Temple's inequality for the four-state quantum Potts model on two triangles that share a side

The bonds ⟨ij⟩ are 1–2, 1–3, 2–3, 2–4, 3–4. Each site has one of four colours. A bond with equal colours has energy J, and each change of one site's colour has amplitude −h. Enclose the lowest eigenvalue E₀ for
  (a) J = 2; h = 1
  (b) J = −1; h = 1

Bounds on energies and overlaps are rounded outwards (lower ones down, upper ones up). Percentages come from the rounded numbers as printed.

(a) No off-diagonal element is positive, so by Perron–Frobenius some ground state is nonnegative and has every symmetry. Up to the site permutations (1 4) and (2 3), and renaming the colours, the amplitudes (with their weights) are ψ₁ on AAAA (4), ψ₂ on AAAB (24), ψ₃ on AABA (24), ψ₄ on AABB (24), ψ₅ on AABC (96), ψ₆ on ABBA (12), ψ₇ on ABBC (24), ψ₈ on ABCA (24), ψ₉ on ABCD (24). The weight w counts the configurations that share an amplitude. H is symmetric for the squared norm Σ wψ², and ⟨H⟩ = Σ wψ(Hψ)/Σ wψ². On the amplitudes, H acts as
  (Hψ)₁ = 10ψ₁ − 6ψ₂ − 6ψ₃
  (Hψ)₂ = −ψ₁ + 4ψ₂ − 2ψ₄ − 4ψ₅ − ψ₆ − 2ψ₇
  (Hψ)₃ = −ψ₁ + 2ψ₃ − 2ψ₄ − 4ψ₅ − ψ₆ − 2ψ₈
  (Hψ)₄ = −2ψ₂ − 2ψ₃ + 4ψ₄ − 8ψ₅
  (Hψ)₅ = −ψ₂ − ψ₃ − 2ψ₄ − 2ψ₅ − ψ₇ − ψ₈ − 2ψ₉
  (Hψ)₆ = −2ψ₂ − 2ψ₃ + 2ψ₆ − 4ψ₇ − 4ψ₈
  (Hψ)₇ = −2ψ₂ − 4ψ₅ − 2ψ₆ − 2ψ₉
  (Hψ)₈ = −2ψ₃ − 4ψ₅ − 2ψ₆ − 2ψ₈ − 2ψ₉
  (Hψ)₉ = −8ψ₅ − 2ψ₇ − 2ψ₈

Delete row and column 5. What is left maps (2, 2, 3, 1, 5, 3, 5, 3) to (−10, −7, −13, −6, −32, −20, −32, −16), so none of its levels is below the smallest entry-by-entry ratio of the second vector to the first (Barta). By interlacing, the second level of these equations is at least β = −20/3. Then ⟨(H − E₀)(H − β)⟩ ≥ 0 gives E₀ ≥ ⟨H⟩ − σ²/(β − ⟨H⟩), for a state of variance σ² with ⟨H⟩ < β (Temple), while E₀ ≤ ⟨H⟩.

ψ = (1, 2, 3, 2, 3, 3, 3, 4, 4) has Hψ = (−20, −18, −22, −26, −30, −32, −30, −40, −38), and
  ⟨ψ|ψ⟩ = 4 + 96 + 216 + 96 + 864 + 108 + 216 + 384 + 384 = 2368
  ⟨ψ|Hψ⟩ = −80 − 864 − 1584 − 1248 − 8640 − 1152 − 2160 − 3840 − 3648 = −23216
  ⟨Hψ|Hψ⟩ = 1600 + 7776 + 11616 + 16224 + 86400 + 12288 + 21600 + 38400 + 34656 = 230560
So ⟨H⟩ = −23216/2368 = −1451/148 ≤ −9.8040 and σ² = 230560/2368 − (23216/2368)² ≈ 1.2454. In terms of the three sums, Temple's bound is (β⟨ψ|Hψ⟩ − ⟨Hψ|Hψ⟩)/(β⟨ψ|ψ⟩ − ⟨ψ|Hψ⟩), so E₀ ≥ [−(20/3)·(−23216) − 230560]/[−(20/3)·2368 + 23216] = −2030/199 ≥ −10.2011.

ψ = (5, 7, 9, 9, 11, 11, 11, 14, 14) has Hψ = (−46, −72, −88, −84, −109, −110, −108, −140, −138), and
  ⟨ψ|ψ⟩ = 100 + 1176 + 1944 + 1944 + 11616 + 1452 + 2904 + 4704 + 4704 = 30544
  ⟨ψ|Hψ⟩ = −920 − 12096 − 19008 − 18144 − 115104 − 14520 − 28512 − 47040 − 46368 = −301712
  ⟨Hψ|Hψ⟩ = 8464 + 124416 + 185856 + 169344 + 1140576 + 145200 + 279936 + 470400 + 457056 = 2981248
So ⟨H⟩ = −301712/30544 ≤ −9.8779 and σ² = 2981248/30544 − (301712/30544)² ≈ 0.0312. Then E₀ ≥ [−(20/3)·(−301712) − 2981248]/[−(20/3)·30544 + 301712] ≥ −9.8877. This state's squared overlap with the ground state is at least (β − ⟨H⟩)/(β − E₀) (Eckart), and so by the lower bound at least 0.996.

Hence −9.8877 ≤ E₀ ≤ −9.8779, a gap of 0.099% of the trial energy's depth below the best unsymmetrized configuration (at 0). Numerically (uncertified) E₀ ≈ −9.88019, so the lower bound has 77% of the slack.

(b) Now
  (Hψ)₁ = −5ψ₁ − 6ψ₂ − 6ψ₃
  (Hψ)₂ = −ψ₁ − 5ψ₂ − 2ψ₄ − 4ψ₅ − ψ₆ − 2ψ₇
  (Hψ)₃ = −ψ₁ − 4ψ₃ − 2ψ₄ − 4ψ₅ − ψ₆ − 2ψ₈
  (Hψ)₄ = −2ψ₂ − 2ψ₃ − 2ψ₄ − 8ψ₅
  (Hψ)₅ = −ψ₂ − ψ₃ − 2ψ₄ − 5ψ₅ − ψ₇ − ψ₈ − 2ψ₉
  (Hψ)₆ = −2ψ₂ − 2ψ₃ − ψ₆ − 4ψ₇ − 4ψ₈
  (Hψ)₇ = −2ψ₂ − 4ψ₅ − 2ψ₆ − 3ψ₇ − 2ψ₉
  (Hψ)₈ = −2ψ₃ − 4ψ₅ − 2ψ₆ − 2ψ₈ − 2ψ₉
  (Hψ)₉ = −8ψ₅ − 2ψ₇ − 2ψ₈

Delete row and column 5. What is left maps (4, 2, 2, 1, 3, 2, 2, 1) to (−44, −23, −21, −10, −27, −18, −16, −8), so β = −23/2.

ψ = (4, 3, 2, 2, 2, 2, 2, 2, 2) has Hψ = (−50, −37, −30, −30, −27, −28, −28, −24, −24), and
  ⟨ψ|ψ⟩ = 64 + 216 + 96 + 96 + 384 + 48 + 96 + 96 + 96 = 1192
  ⟨ψ|Hψ⟩ = −800 − 2664 − 1440 − 1440 − 5184 − 672 − 1344 − 1152 − 1152 = −15848
  ⟨Hψ|Hψ⟩ = 10000 + 32856 + 21600 + 21600 + 69984 + 9408 + 18816 + 13824 + 13824 = 211912
So ⟨H⟩ = −15848/1192 = −1981/149 ≤ −13.2953 and σ² = 211912/1192 − (15848/1192)² ≈ 1.0135. Then E₀ ≥ [−(23/2)·(−15848) − 211912]/[−(23/2)·1192 + 15848] = −1483/107 ≥ −13.8599.

ψ = (12, 9, 8, 8, 7, 7, 7, 6, 6) has Hψ = (−162, −122, −107, −106, −93, −93, −93, −82, −82), and
  ⟨ψ|ψ⟩ = 576 + 1944 + 1536 + 1536 + 4704 + 588 + 1176 + 864 + 864 = 13788
  ⟨ψ|Hψ⟩ = −7776 − 26352 − 20544 − 20352 − 62496 − 7812 − 15624 − 11808 − 11808 = −184572
  ⟨Hψ|Hψ⟩ = 104976 + 357216 + 274776 + 269664 + 830304 + 103788 + 207576 + 161376 + 161376 = 2471052
So ⟨H⟩ = −184572/13788 = −5127/383 ≤ −13.3864 and σ² = 2471052/13788 − (184572/13788)² ≈ 0.0213. Then E₀ ≥ [−(23/2)·(−184572) − 2471052]/[−(23/2)·13788 + 184572] ≥ −13.3977. This state's squared overlap with the ground state is at least 0.994.

Hence −13.3977 ≤ E₀ ≤ −13.3864, a gap of 0.13% of the trial energy's depth below the best unsymmetrized configuration (at −5). Numerically E₀ ≈ −13.3882, so the lower bound has 84% of the slack.